Temple's inequality by Wick ordering in two dimensions

(a) A particle in two dimensions has H = −∇² + V with V = x⁴/4 + x²y²/4 + y⁴/10 + x² (ħ²/2m = 1). E₀ is its lowest energy. Enclose E₀ from the mean and variance of H in a Gaussian.
(b) As in (a), with V = x⁴ + x²y²/4 + y⁴/10 + x².
(c) As in (a), with V = 2x⁴ + x²y²/4 + y⁴/10 + x².

Bounds are rounded outwards (lower ones down, upper ones up), and energy variances are rounded up. Gaps and percentages come from the rounded numbers as printed.

(a) The ground state is unchanged by every reversal of coordinates that keeps V; let E₁ be the next such level. With V₀ = 16x²/9 + 4y²/9,
  V − V₀ = (1/4)(x² + y²/2 − 14/9)² + (3/80)(y² − 20/27)² − 152/243
V₀'s first such excited state is the one that grows as y² times its Gaussian, at 4/3 + 2/3 + 4/3 + 4/3 = 14/3, so E₁ ≥ 14/3 − 152/243 > 4 = ρ. If E₁ ≥ ρ, then (H − E₀)(H − ρ) ≥ 0, so a state of mean energy η < ρ and variance σ² gives Temple's bounds η − σ²/(ρ − η) ≤ E₀ ≤ η.

If a Gaussian φ² gives x the variance α, the Wick powers :x²: = x² − α, :x³: = x³ − 3αx and :x⁴: = x⁴ − 6αx² + 3α² are orthogonal, with ⟨(:xⁿ:)²⟩ = n!αⁿ. Mixed powers are their products. In them, the constant term of Hφ/φ is η and the rest gives σ².

Take φ = e^(−3x²/4 − y²/2), with variances (1/3, 1/2). Then
  Hφ/φ = x⁴/4 + x²y²/4 + y⁴/10 − 5x²/4 − y² + 5/2
    = (1/4):x⁴: + (1/4):x²y²: + (1/10):y⁴: − (5/8):x²: − (37/60):y²: + 107/60
  σ² = (1/4)²(8/27) + (1/4)²(1/9) + (1/10)²(3/2) + (5/8)²(2/9) + (37/60)²(1/2) ≤ 0.318
with 60% of that from :y²:. So η = 107/60 and E₀ ≥ 107/60 − 0.318/(4 − 107/60) = 65431/39900 > 1.639.

Take φ = e^(−7x²/10 − 2y²/5), with variances (5/14, 5/8). Then
  Hφ/φ = x⁴/4 + x²y²/4 + y⁴/10 − 24x²/25 − 16y²/25 + 11/5
    = (1/4):x⁴: + (1/4):x²y²: + (1/10):y⁴: − (1501/5600):x²: − (123/700):y²: + 54121/31360
  σ² = (1/4)²(1875/4802) + (1/4)²(625/3136) + (1/10)²(1875/512) + (1501/5600)²(25/98) + (123/700)²(25/32) ≤ 0.116
with 32% of that from :y⁴:. So η = 54121/31360 and E₀ ≥ 54121/31360 − 0.116/(4 − 54121/31360) > 1.674.

So 1.674 ≤ E₀ ≤ 1.726, a gap of 3.0% of the zero-point energy. Numerically (uncertified) E₀ ≈ 1.7054. On the same scale the lower bounds 1.639 and 1.674 miss it by 3.9% and 1.8%, and the upper bounds 1.784 and 1.726 by 4.6% and 1.2%.

(b) With V₀ = 16x²/9 + 4y²/9,
  V − V₀ = (x² + y²/8 − 7/18)² + (27/320)(y² − 500/243)² − 1112/2187
V₀'s first such excited state is the one that grows as y² times its Gaussian, at 4/3 + 2/3 + 4/3 + 4/3 = 14/3, so E₁ ≥ 14/3 − 1112/2187 > 41/10 = ρ.

Take φ = e^(−x² − y²/2), with variances (1/4, 1/2). Then
  Hφ/φ = x⁴ + x²y²/4 + y⁴/10 − 3x² − y² + 3
    = :x⁴: + (1/4):x²y²: + (1/10):y⁴: − (11/8):x²: − (51/80):y²: + 327/160
  σ² = (3/32) + (1/4)²(1/16) + (1/10)²(3/2) + (11/8)²(1/8) + (51/80)²(1/2) ≤ 0.553
with 43% of that from :x²:. So η = 327/160 and E₀ ≥ 327/160 − 0.553/(41/10 − 327/160) = 66733/37600 > 1.774.

Take φ = e^(−7x²/8 − 3y²/8), with variances (2/7, 2/3). Then
  Hφ/φ = x⁴ + x²y²/4 + y⁴/10 − 33x²/16 − 9y²/16 + 5/2
    = :x⁴: + (1/4):x²y²: + (1/10):y⁴: − (61/336):x²: − (51/560):y²: + 5767/2940
  σ² = (384/2401) + (1/4)²(64/441) + (1/10)²(128/27) + (61/336)²(8/49) + (51/560)²(8/9) ≤ 0.23
with 70% of that from :x⁴:. So η = 5767/2940 and E₀ ≥ 5767/2940 − 0.23/(41/10 − 5767/2940) > 1.854.

So 1.854 ≤ E₀ ≤ 1.962, a gap of 5.6% of the zero-point energy. Numerically (uncertified) E₀ ≈ 1.9407. On the same scale the lower bounds 1.774 and 1.854 miss it by 8.6% and 4.5%, and the upper bounds 2.044 and 1.962 by 5.3% and 1.1%.

(c) With V₀ = 25x²/9 + 4y²/9,
  V − V₀ = 2(x² + y²/16 − 4/9)² + (59/640)(y² − 320/177)² − 3328/4779
V₀'s first such excited state is the one that grows as y² times its Gaussian, at 5/3 + 2/3 + 4/3 + 4/3 = 5, so E₁ ≥ 5 − 3328/4779 > 43/10 = ρ.

Take φ = e^(−x² − y²/2), with variances (1/4, 1/2). Then
  Hφ/φ = 2x⁴ + x²y²/4 + y⁴/10 − 3x² − y² + 3
    = 2:x⁴: + (1/4):x²y²: + (1/10):y⁴: + (1/8):x²: − (51/80):y²: + 357/160
  σ² = 2²(3/32) + (1/4)²(1/16) + (1/10)²(3/2) + (1/8)²(1/8) + (51/80)²(1/2) ≤ 0.6
with 63% of that from :x⁴:. So η = 357/160 and E₀ ≥ 357/160 − 0.6/(43/10 − 357/160) > 1.941.

Take φ = e^(−x² − 3y²/8), with variances (1/4, 2/3). Then
  Hφ/φ = 2x⁴ + x²y²/4 + y⁴/10 − 3x² − 9y²/16 + 11/4
    = 2:x⁴: + (1/4):x²y²: + (1/10):y⁴: + (1/6):x²: − (1/10):y²: + 87/40
  σ² = 2²(3/32) + (1/4)²(1/9) + (1/10)²(128/27) + (1/6)²(1/8) + (1/10)²(8/9) ≤ 0.442
with 85% of that from :x⁴:. So η = 87/40 and E₀ ≥ 87/40 − 0.442/(43/10 − 87/40) = 1967/1000 = 1.967.

So 1.967 ≤ E₀ ≤ 2.175, a gap of 9.7% of the zero-point energy. Numerically (uncertified) E₀ ≈ 2.1475. On the same scale the lower bounds 1.941 and 1.967 miss it by 9.6% and 8.4%, and the upper bounds 2.232 and 2.175 by 3.9% and 1.3%.